Bound states of a waveguide junction with three leads

· ↑ · ↑
A B C D
· · ↓ ·

The lettered columns are 5, 4, 3 and 5 wide, and the row is 5 high. Each arrow continues its row or column to infinity. With hard walls, bound the eigenvalues λₙ of −∇² below the continuum.

Bounds are rounded outwards (lower ones down, upper ones up). Gaps and binding energies come from the printed numbers.

The leads are 3, 4 and 5 wide, so the continuum's edge is π²/25 = 0.3947842. Cutting off the leads and separating these pieces, with Neumann conditions on all sides that aren't entirely wall, can only lower any level that lies below the edge:

piece | size | hard on | levels/π²
A | 5×5 | left, bottom, top | too high: (1/10)² + (1/5)² = 1/20
BCD | 12×5 | right | (1/24)² + 0 = 1/576; (1/8)² + 0 = 1/64; too high: (1/24)² + (1/5)² = 601/14400

With two values below 1/25, at most two levels lie there. Hard walls around ABCD give 314/7225, too high to show binding.

Cut each lead off. A hard wall at the cut raises the levels. A Robin wall with the coefficient κ = √(t − ε), where t is that lead's threshold, can only lower any level that lies below the energy ε. With ε at the edge, finite elements (Lehmann–Goerisch from below, Ritz from above) bracket the count:

lead kept, in widths | Robin levels ≥ | hard levels ≤ | count | time
0 | 0.3012, 0.3915, 0.5908 | 0.4290 | 0 to 2 | 0.2 s
1/2 | 0.3261, 0.3964 | 0.3429, 0.4374 | 1 | 0.3 s
3/2 | 0.3310, 0.3959 | 0.3321, 0.4082 | 1 | 0.4 s

Putting ε at the level gives the lower bound below, and trial tails that decay at the rate κ give the upper one. Binding is the edge minus the upper bound.

n | widest lead's κ | lower | upper | binding/edge | gap/binding
1 | 0.2514 | 0.331546 | 0.331558 | 16.0% | 0.019%

So exactly one level lies below the edge. The maps give the trial probabilities in percent (uncertified).

n = 1, with 11% in the leads:
 5 31 28 25